The spinless Salpeter equation for two quarks of mass 1.6 GeV in a Coulomb-plus-logarithmic potential

In the continuum in three dimensions (ħ = c = 1, r in GeV⁻¹), H = 2√(p² + 2.56) + V(r), with V = −0.1/r + 0.6 ln r. Bound the lowest level E for ℓ = 0, 1 and 3. Gaps are relative to the kinetic energy, without the rest mass.

Bounds are rounded outwards (lower ones down, upper ones up). Gaps and other percentages come from the printed numbers.

Two local substitutes for the root give lower bounds. One is Herbst's inequality, which in the sector ℓ is |p| ≥ C/r with C = 2Γ(ℓ/2 + 1)²/Γ(ℓ/2 + ½)². It's applied after √(p² + 2.56) ≥ s|p| + 1.6√(1 − s²) for any s in [0, 1]. The other uses that the square root is operator monotone: for any φ(r), 2.56 + p² ≥ M = 2.56 + φ′ + (2ℓ + 2)φ/r − φ², so H ≥ V + 2√M if M ≥ 0. From above, the root lies below each tangent (2.56 + p² + μ²)/(2μ), which gives a Schrödinger operator, and Ritz's method can take it exactly in momentum space. All bounds are proved in interval arithmetic. Brackets show the gap to the best bound on the other side.

For ℓ = 0, where the kinetic energy is about 0.375 (uncertified):
- With C = 2/π and s = 0.46, V + 0.92C/r ≥ 0.4731, with its minimum at r ≈ 0.81, and the mass adds about 2.8413, so E ≥ 3.314 (112%).
- φ = 0.5/r gives M = 0.25/r² + 2.56 and E ≥ 3.134 (160%), tightest at r ≈ 0.60.
- φ = 0.1/r + 1.17r/(1 + r) gives M = 0.09/r² + 2.56 + 3.276/(1 + r) − 1.17r/(1 + r)² − 1.3689r²/(1 + r)² and E ≥ 3.716 (4.5%), tightest at r ≈ 0.51 and 2.0.
- φ = 0.01/r + 1.17r/(1 + r) + 0.071r/(0.04 + r²) gives M = 0.0099/r² + 2.56 + 3.4866/(1 + r) + 0.21158/(0.04 + r²) − 1.17r/(1 + r)² − 1.3689r²/(1 + r)² − 0.16614r²/((1 + r)(0.04 + r²)) − 0.147041r²/(0.04 + r²)² and E ≥ 3.7230 (2.6%), tightest at r ≈ 0.54 and 2.1.
- The best φ solves a Klein–Gordon problem: a validated node count shows 2.56 + p² ≥ max(3.7298 − V, 0)²/4, so E ≥ 3.7298 (0.79%).
- The nonrelativistic tangent μ = 1.6 adds 3.2 to the level of p²/1.6 + V, at most 0.56915, so E ≤ 3.7692 (11%).
- The tangent μ = 1.78 adds about 3.21820 to the level of p²/1.78 + V, at most 0.53323, so E ≤ 3.7515 (5.8%).
- The radial function e^(−0.84r) has ⟨V⟩ ≈ 0.15839 and ⟨p²⟩ = 0.7056, so Jensen's inequality would put its kinetic term below 3.61420. Its momentum density, ∝ p²/(p² + 0.7056)⁴, gives about 3.57972, so E ≤ 3.7382 (2.2%).
- Polynomials of 4, 6 and 8 terms times e^(−1.5r) give E ≤ 3.732781, 3.732766 and 3.732765 (1.6 s).
So 3.7298 ≤ E ≤ 3.732765, a gap of 0.79%. The last Ritz step gained under 0.1% of that.

For ℓ = 1, where the kinetic energy is about 0.343 (uncertified):
- With C = π/2 and s = 0.43, V + 0.86C/r ≥ 1.0408, with its minimum at r ≈ 2.1, and the mass adds about 2.8891, so E ≥ 3.929 (61%).
- φ = 1.5/r gives M = 2.25/r² + 2.56 and E ≥ 3.899 (69%), tightest at r ≈ 2.0.
- φ = 0.12/r + 1.179r/(2 + r) gives M = 0.3456/r² + 2.56 + 5.61204/(2 + r) − 1.179r/(2 + r)² − 1.390041r²/(2 + r)² and E ≥ 4.1342 (0.89%), tightest at r ≈ 1.3 and 3.8.
- φ = 0.099/r + 1.327r/(2 + r) − 0.93r/(25 + r²) gives M = 0.287199/r² + 2.56 + 6.372254/(2 + r) − 4.46586/(25 + r²) − 1.327r/(2 + r)² − 1.760929r²/(2 + r)² + 2.46822r²/((2 + r)(25 + r²)) + 0.9951r²/(25 + r²)² and E ≥ 4.1359 (0.40%), tightest at r ≈ 1.3, 3.3 and 7.1.
- The best φ gives E ≥ 4.13664 (0.18%).
- The nonrelativistic tangent μ = 1.6 adds 3.2 to the level of p²/1.6 + V, at most 0.962250, so E ≤ 4.16225 (7.5%).
- The tangent μ = 1.77 adds about 3.2163277 to the level of p²/1.77 + V, at most 0.9301322, so E ≤ 4.14646 (2.9%).
- The radial function r e^(−0.78r) has ⟨V⟩ ≈ 0.597859 and ⟨p²⟩ = 0.6084, so Jensen's inequality would put its kinetic term below 3.560000. Its momentum density, ∝ p⁴/(p² + 0.6084)⁶, gives about 3.544483, so E ≤ 4.14235 (1.7%).
- Polynomials of 4, 6 and 8 terms times r e^(−1.5r) give E ≤ 4.1377124, 4.1372578 and 4.1372573 (1.7 s).
So 4.13664 ≤ E ≤ 4.1372573, a gap of 0.18%. The last Ritz step gained under 0.1% of that.

For ℓ = 3, where the kinetic energy is about 0.328 (uncertified):
- With C = 9π/8 and s = 0.43, V + 0.86C/r ≥ 1.5534, with its minimum at r ≈ 4.9, and the mass adds about 2.8891, so E ≥ 4.442 (32%).
- φ = 4/r gives M = 12/r² + 2.56 and E ≥ 4.430 (35%), tightest at r ≈ 4.7.
- φ = 0.37/r + 1.2586r/(5 + r) gives M = 2.4531/r² + 2.56 + 10.396036/(5 + r) − 1.2586r/(5 + r)² − 1.58407396r²/(5 + r)² and E ≥ 4.5447 (0.37%), tightest at r ≈ 4.3 and 9.0.
- φ = 0.13/r + 1.28686r/(5 + r) + 0.0742r e^(−0.5r) gives M = 0.8931/r² + 2.56 + 11.2471564/(5 + r) + 0.648508e^(−0.5r) − 0.0371r e^(−0.5r) − 1.28686r/(5 + r)² − 1.6560086596r²/(5 + r)² − 0.190970024r²e^(−0.5r)/(5 + r) − 0.00550564r²e^(−r) and E ≥ 4.54565 (0.077%), tightest at r ≈ 2.6, 5.0 and 11.
- The best φ gives E ≥ 4.54575 (0.046%).
- The nonrelativistic tangent μ = 1.6 adds 3.2 to the level of p²/1.6 + V, at most 1.365409, so E ≤ 4.56541 (6.0%).
- The tangent μ = 1.76 adds about 3.214545 to the level of p²/1.76 + V, at most 1.335964, so E ≤ 4.55051 (1.5%).
- The radial function r³ e^(−0.75r) has ⟨V⟩ ≈ 1.022356 and ⟨p²⟩ = 0.5625, so Jensen's inequality would put its kinetic term below 3.534120. Its momentum density, ∝ p⁸/(p² + 0.5625)¹⁰, gives about 3.527021, so E ≤ 4.54938 (1.1%).
- Polynomials of 4, 6 and 8 terms times r³ e^(−1.2r) give E ≤ 4.5459300, 4.5459016 and 4.5459016 (1.8 s).
So 4.54575 ≤ E ≤ 4.5459016, a gap of 0.046%. The last Ritz step gained under 0.1% of that.

The step from ℓ = 0 to ℓ = 1 is therefore between 0.4038 and 0.4075 GeV.